Conditions for an energy difference from 2-RDM bounds: 6 electrons in 6 orbitals of the singlet B=C=N[CH] with its C2–N bond stretched to 2.55 Å

The singlet C₂H₂BN (SMILES B=C=N[CH], with its heavy atoms numbered from the left), with its C2–N bond stretched from 1.24 to 2.55 Å. It lies in the xy plane. Bond lengths in Å: B–C2 1.35. We keep 6 electrons in 6 localized RHF/cc-pVDZ orbitals, and freeze the other 20. Filled in the mean field: 1 = sp(N), 2 = π(B–C2), 3 = πz(B–C2). Empty: 4 = sp(C2), 5 = π*(B–C2), 6 = πz*(B–C2).

H = Σ h_pq E_pq + ½ Σ (pq|rs)(E_pq E_rs − δ_qr E_ps), where E_pq = a_p†a_q + b_p†b_q, and a and b annihilate up and down electrons. Our bounds are for this finite model, defined by these rounded integrals, with h_pq = h_qp, (pq|rs) = (qp|rs) = (rs|pq) and all others zero. All energies are in millihartree.
h11 = −2278, h22 = −2051, h33 = −2050, h44 = −2279, h55 = −1583, h66 = −1583, h12 = 10, h14 = −48, h15 = 1, h24 = 8, h25 = 261, h36 = 260, h45 = −15
(11|11) = 746, (11|22) = 208, (11|33) = 208, (11|44) = 317, (11|55) = 181, (11|66) = 181, (22|22) = 464, (22|33) = 423, (22|44) = 459, (22|55) = 418, (22|66) = 390, (33|33) = 463, (33|44) = 459, (33|55) = 389, (33|66) = 419, (44|44) = 680, (44|55) = 391, (44|66) = 391, (55|55) = 446, (55|66) = 410, (66|66) = 446
(12|12) = 1, (13|13) = 1, (14|14) = 31, (15|15) = 1, (16|16) = 1, (23|23) = 20, (24|24) = 24, (25|25) = 109, (26|26) = 11, (34|34) = 24, (35|35) = 11, (36|36) = 109, (45|45) = 19, (46|46) = 19, (56|56) = 18
(11|12) = −2, (11|14) = −93, (11|15) = −5, (11|24) = −4, (11|25) = −44, (11|36) = −44, (11|45) = 4, (22|14) = 37, (22|15) = 2, (22|25) = −66, (22|36) = −56, (33|14) = 37, (33|15) = 1, (33|25) = −56, (33|36) = −66, (44|12) = −1, (44|14) = 54, (44|24) = −2, (44|25) = −137, (44|36) = −138, (55|12) = 1, (55|14) = 31, (55|15) = 2, (55|25) = 4, (66|12) = 1, (66|14) = 31, (66|15) = 2, (66|36) = 4, (66|45) = −1
(12|24) = 4, (12|25) = 1, (12|36) = 1, (12|45) = −3, (13|34) = 4, (13|46) = −3, (14|15) = 1, (14|25) = −13, (14|36) = −13, (15|24) = −2, (15|25) = 1, (15|36) = 1, (15|45) = 3, (16|34) = −2, (16|46) = 3, (23|26) = −5, (23|35) = −5, (23|56) = 15, (24|25) = 1, (24|36) = 1, (24|45) = −18, (25|36) = 87, (25|45) = −1, (26|35) = 11, (26|46) = −1, (26|56) = 2, (34|46) = −18, (35|56) = 2, (36|45) = −1

Let Δ be the energy of the lowest triplet with 6 electrons less that of the lowest singlet with 6, which is a spin gap within these orbitals. The difference of two lower bounds only estimates Δ. A rigorous window takes each lower bound against the other state's upper bound, so its width is the sum of the two gaps. Which conditions narrow it? The variational 2-RDM (two-electron reduced density matrix) lower bound, or bootstrap, is a semidefinite program. Its unknowns are the one- and two-body moments (expectation values), and it minimizes ⟨H⟩ under conditions that the true state meets. The moments that it finds, the minimizer, need not be those of any state. They can be taken real, and averaged over spin rotations and the changes of orbitals' signs that leave H unchanged. For an open shell, averaging over rotations makes the program smaller but the bound weaker. We start with the sum rules ⟨N⟩ = 6, ⟨E_pq N⟩ = 6⟨E_pq⟩ and ⟨S²⟩ = 0 for the singlet, or ⟨N⟩ = 6, ⟨E_pq N⟩ = 6⟨E_pq⟩ and ⟨S²⟩ = 2 for the triplet, and with ⟨O†O⟩ ≥ 0 for every O that removes two electrons (the P condition), adds two (Q) or moves one (G). At each step we try further conditions, going on to larger ones, up to a limit, if none gains much. We shortlist them by their results, and from that list keep for both states the cheapest that narrows the window at least two thirds as much as the best. Where a cost differs between the states we give the larger.

For orbital 1, say, n1 = E11, m1 = 2 − n1, q1 = n1 − 1, S1 is its spin, and z1, s1 and d1 project on zero, single and double occupation. Numbers are computed in floating point unless they are called proved. Proved bounds are rounded outwards. Unproved energies and gains can be off by 1 in their last digit, as we round them so that they add up. Working uses the printed numbers, an expectation value given without working uses the unrounded moments, and a 0 may be a small number rounded.

The upper bounds come from trial states. Their main configurations are given as the number of electrons in each orbital, with their weights rounded down.
With 6 electrons, the lowest singlet eigenvector is at −7831.068, with 222000 92.8%, 211011 2.2%, 202020 1.4%, 220002 1.4%, 202200 0.64%, 220200 0.61%.
With 6 electrons, the lowest triplet eigenvector is at −7836.185, with 212100 90.2%, 211101 5.8%, 210102 1.7%, 201111 1.4%, 202110 0.40%, 212010 0.12%.
They put Δ at −5.117.

Step 1. P, Q and G leave gaps of 3.277 and 16.809. So the difference of the two lower bounds has an error of −13.532, and the window on Δ has width 20.086.

We look at the singlet. We show a few of the moments, rounded, in units of 10⁻⁴. We mostly pick ones that differ a lot from the trial state's, or that a test below depends on.
moment | meaning | trial state | minimizer
d6 | πz*(B–C2) doubly occupied | 157 | 194
m2 | holes in π(B–C2) | 725 | 924
n4 | electrons in sp(C2) | 326 | 556
S2·S3 | spin correlation of π(B–C2) and πz(B–C2) | −60 | −176
S2·S6 | spin correlation of π(B–C2) and πz*(B–C2) | 43 | 82
E52² | a pair from π(B–C2) to π*(B–C2) | −2373 | −2633
E63² | a pair from πz(B–C2) to πz*(B–C2) | −2378 | −2638
Against the trial state, the minimizer changes the terms of H that move no electrons by +6.56. Among the others, it saves most on moving a pair from π(B–C2) to π*(B–C2) (−2.84), then a pair from πz(B–C2) to πz*(B–C2) (−2.84), then two electrons from π(B–C2) and πz(B–C2) to π*(B–C2) and πz*(B–C2) (−1.55).
With K = n4 + n5 + n6 electrons excited, ⟨K(K − 1)⟩/⟨K⟩ would be 1 for double excitations alone. It is 1.09 in the trial state and 1.28 in the minimizer, whose excitations come in larger bunches.

To find the numbered tests, we scan thousands of simple inequalities at the minimizer, and pick a few that it breaks, favouring short ones with a large estimated gain.

(1) The spin of π(B–C2) can couple to πz*(B–C2) only while that holds one electron, and S2·S6 is −¾ in a singlet and ¼ in a triplet. So S2·S6 ≤ ¼ s6.
⟨¼ s6 − S2·S6⟩ = ¼(260) − 82 = −17, which is impossible. The trial state gives 19.5.

We look at the triplet. The unit is now 10⁻³.
moment | meaning | trial state | minimizer
q2 | excess electrons in π(B–C2) | −19 | 409
s2 | π(B–C2) singly occupied | 981 | 572
q2n5 | excess electrons in π(B–C2) times electrons in π*(B–C2) | −19 | −54
E52 | an electron from π(B–C2) to π*(B–C2) | 35 | 131
E52² | a pair from π(B–C2) to π*(B–C2) | 0 | −180
Against the trial state, the minimizer changes the terms of H that move no electrons by +11.03. Among the others, it saves most on moving an electron from π(B–C2) to π*(B–C2) (−26.00), then a pair from π(B–C2) to π*(B–C2) (−19.65), then two electrons from π(B–C2) and πz(B–C2) to π*(B–C2) and πz*(B–C2) (−8.67).

(2) An odd number of electrons in π*(B–C2) leaves a net spin. With Y = 2 q2 + n5 − 1 and T = 2 S1 + S5, Y + 2Tz is odd, so its square is at least 1, and averaging over rotations gives 3Y² + 4T² ≥ 3.
⟨Y²⟩ = ⟨5 − 4 q2 − n5 − 4 s2 + 2 d5 + 4 q2n5⟩ = 5000 − 4(409) − 80 − 4(572) + 2(20) + 4(−54) = 820
⟨T²⟩ = ⟨3 s1 + ¾ s5 + 4 S1·S5⟩ = 3(1) + ¾(40) + 4(0) = 33
⟨3Y² + 4T² − 3⟩ = 3(820) + 4(33) − 3000 = −408, which is impossible. The trial state gives 238. Mixing in 408/646 ≈ 63% of the trial state would repair it, so alone it can close at most that much of the gap.

(3) X = q2 + n5, the electrons in π(B–C2) and π*(B–C2) less 1, takes integer values, so X² ≥ X.
⟨X⟩ = ⟨q2 + n5⟩ = 409 + 80 = 489
⟨X²⟩ = ⟨1 + n5 − s2 + 2 d5 + 2 q2n5⟩ = 1000 + 80 − 572 + 2(20) + 2(−54) = 440
⟨½X(X − 1)⟩ = ½(440) − ½(489) = −24.5, which is impossible. The trial state gives 0.4.

Erdahl's T1 condition is ⟨O†O + OO†⟩ ≥ 0 for any sum O of products of three annihilators. The three-body terms cancel. T2 is like T1, but for products of a creator followed by two annihilators. T2′ extends T2 by letting each of its two squares add its own single annihilators, on any of the same orbitals, to O. Three sets in braces give the orbitals for each of O's three factors. We can ask that a few orbitals have a positive reduced density matrix, with only the electron numbers and spins that the other orbitals can complete. Its higher moments are new unknowns, shared with any other condition on those orbitals.
A condition's cost is its number of Lagrange multipliers: one for an equation or inequality, and r(r + 1)/2 for each spin block with r rows, which makes 2034 for P, Q and G. Its gain is the rise in the bound when we add it and solve again.
To search for good orbitals for a type of condition, we estimate the gains of many choices for one state, solve with up to three of the most promising, and list the best for that state. Other candidates may just take the orbitals of a numbered test. In all we solve with 11 conditions, and list 7.
condition | cost | singlet's gain | triplet's gain | error | width
(2) alone | 1 | 0.000 | 0.816 | −12.716 | 19.270
density matrix of {2,6} | 15 | 0.027 | 0.000 | −13.559 | 20.059
density matrix of {2,5} | 15 | 0.000 | 0.935 | −12.597 | 19.151
T1 on {2,3}{2,3}{5,6} | 39 | 0.002 | 3.127 | −10.407 | 16.957
T2 on {5,6}†{4}{3,5,6} | 99 | 0.000 | 2.330 | −11.202 | 17.756
T2′ on {5,6}†{4}{5,6} | 115 | 0.000 | 2.041 | −11.491 | 18.045
density matrices of {2,3,6}, {2,5,6} and {3,5,6} | 315 | 0.583 | 5.153 | −8.962 | 14.350
We keep the density matrices of {2,3,6}, {2,5,6} and {3,5,6}, and the gaps become 2.694 and 11.656.

Step 2. The triplet has the larger gap. The unit is now 10⁻⁴.
moment | meaning | trial state | minimizer
q2 | excess electrons in π(B–C2) | −185 | 4642
s2 | π(B–C2) singly occupied | 9808 | 4799
q2m3 | excess electrons in π(B–C2) times holes in πz(B–C2) | −148 | 4764
S2·S4 | spin correlation of π(B–C2) and sp(C2) | 2435 | 1295
E52 | an electron from π(B–C2) to π*(B–C2) | 354 | 1531

The negative eigenvalues of the whole T1 matrix, over spin orbitals, add up to −1296 in those units, with most weight on products of the orbitals 235 (18%), 245 (15%), 346 (12%) and 446 (9%). Those of T2 add up to −3855, led by 5†25 (10%), 5†35 (9%), 5†45 (9%) and 6†46 (6%).

(4) The spin of sp(C2) can couple to π(B–C2) only while that holds one electron. So S2·S4 ≤ ¼ s2.
⟨¼ s2 − S2·S4⟩ = ¼(4799) − 1295 ≈ −95, which is impossible. The trial state gives 16.9.

(5) An odd number of electrons in π(B–C2), πz(B–C2), π*(B–C2) and πz*(B–C2) leaves a net spin. With Y = q2 − m3 + n5 + n6 and T = S2 − S3 + S5 − S6, Y + 2Tz is odd, so 3Y² + 4T² ≥ 3.
⟨Y²⟩ = ⟨1 + m3 + n5 + n6 − s2 + 2 z3 + 2 d5 + 2 d6 − 2 q2m3 + 2 q2n5 + 2 q2n6 − 2 m3n5 − 2 m3n6 + 2 n5n6⟩ = 10000 + 6150 + 878 + 684 − 4799 + 2(236) + 2(245) + 2(174) − 2(4764) + 2(−520) + 2(14) − 2(922) − 2(1085) + 2(196) = 61
⟨T²⟩ = ⟨¾ s2 + ¾ s3 + ¾ s5 + ¾ s6 − 2 S2·S3 + 2 S2·S5 − 2 S2·S6 − 2 S3·S5 + 2 S3·S6 − 2 S5·S6⟩ = ¾(4799) + ¾(5678) + ¾(389) + ¾(336) − 2(207) + 2(−230) − 2(−24) − 2(46) + 2(−179) − 2(−24) = 7173.5
⟨3Y² + 4T² − 3⟩ = 3(61) + 4(7173.5) − 30000 = −1123, which is impossible. The trial state gives 1113. So alone it can close at most 1123/2236 ≈ 50% of the gap.

Braces limit O to some orbitals. Doublet or quartet limits O to that spin.
We solve with 17 conditions, and list 10.
condition | cost | singlet's gain | triplet's gain | error | width
(5) alone | 1 | 0.000 | 0.284 | −8.678 | 14.066
density matrix of {2,4} | 15 | 0.000 | 0.683 | −8.279 | 13.667
(4) for every choice of orbitals | 30 | 0.001 | 1.054 | −7.909 | 13.295
T1 on {4}{5,6}{2,3,4,5} | 106 | 0.000 | 1.206 | −7.756 | 13.144
T1 on {2,3,4,5} | 220 | 0.021 | 1.042 | −7.941 | 13.287
T2′ on {4}†{2,3}{2,5,6} | 246 | 0.000 | 1.164 | −7.798 | 13.186
quartet T2 on {2,4,5,6} | 300 | 0.074 | 0.250 | −8.786 | 14.026
density matrices of {2,3,4}, {2,3,5}, {2,4,5} and {3,4,6} | 420 | 0.322 | 5.231 | −4.053 | 8.797
T2 on {2,4,5}†{5,6}{2,3,4} | 837 | 0.251 | 1.626 | −7.587 | 12.473
T1 on {2,3,4,5,6} | 875 | 0.494 | 2.881 | −6.575 | 10.975
We keep the density matrices of {2,3,4}, {2,3,5}, {2,4,5} and {3,4,6}, and the gaps become 2.372 and 6.425.

Step 3. The triplet has the larger gap.
moment | meaning | trial state | minimizer
m3 | holes in πz(B–C2) | 1095 | 5195
q2 | excess electrons in π(B–C2) | −185 | 3835
s2 | π(B–C2) singly occupied | 9808 | 5792
E52 | an electron from π(B–C2) to π*(B–C2) | 354 | 1272
E52² | a pair from π(B–C2) to π*(B–C2) | 0 | −1369

We solve with 20 conditions, and list 8.
condition | cost | singlet's gain | triplet's gain | error | width
T1 on {2,3,5,6} | 220 | 0.015 | 0.700 | −3.368 | 8.082
quartet T2 on {1,2,3,4} | 300 | 0.000 | 0.000 | −4.053 | 8.797
density matrix of {2,3,5,6} | 860 | 1.059 | 5.420 | +0.308 | 2.318
T2′ on {2,5,6}†{3,6}{2,3,5} | 981 | 0.297 | 0.388 | −3.962 | 8.112
T2 on {2,4,5}†{2,3,6}{3,5,6} | 1074 | 0.218 | 0.096 | −4.175 | 8.483
quartet T2 on {2,3,4,5,6} | 1275 | 0.425 | 0.008 | −4.470 | 8.364
all of T1 | 2695 | 0.317 | 1.001 | −3.369 | 7.479
quartet T2 on {1,3,4,5,6}†{1,3,4,5,6}{2,3,4,5,6} | 2850 | 0.388 | 0.005 | −4.436 | 8.404
We keep the density matrix of {2,3,5,6}, and the gaps become 1.313 and 1.005.

For comparison, P, Q and G would leave 2.358 and 10.704 with all of T1 at a cost of 2695, or 0.534 and 5.130 with all of T2′ at a cost of 30201.

For the member of the multiplet with Sz = S, which S₊ annihilates, instead of the average over rotations, P, Q and G alone would cost 5772 and leave an energy gap of 2.176 for the triplet.

For the conditions that we kept, the Lagrange multipliers write H as a constant plus terms with nonnegative expectation values (a sum-of-squares certificate, too long to print). Rounding them and the trial states, checking in exact arithmetic and rounding the result outwards proves −7832.381 ≤ E(singlet) ≤ −7831.067 and −7837.190 ≤ E(triplet) ≤ −7836.184.
So −6.123 ≤ Δ ≤ −3.803.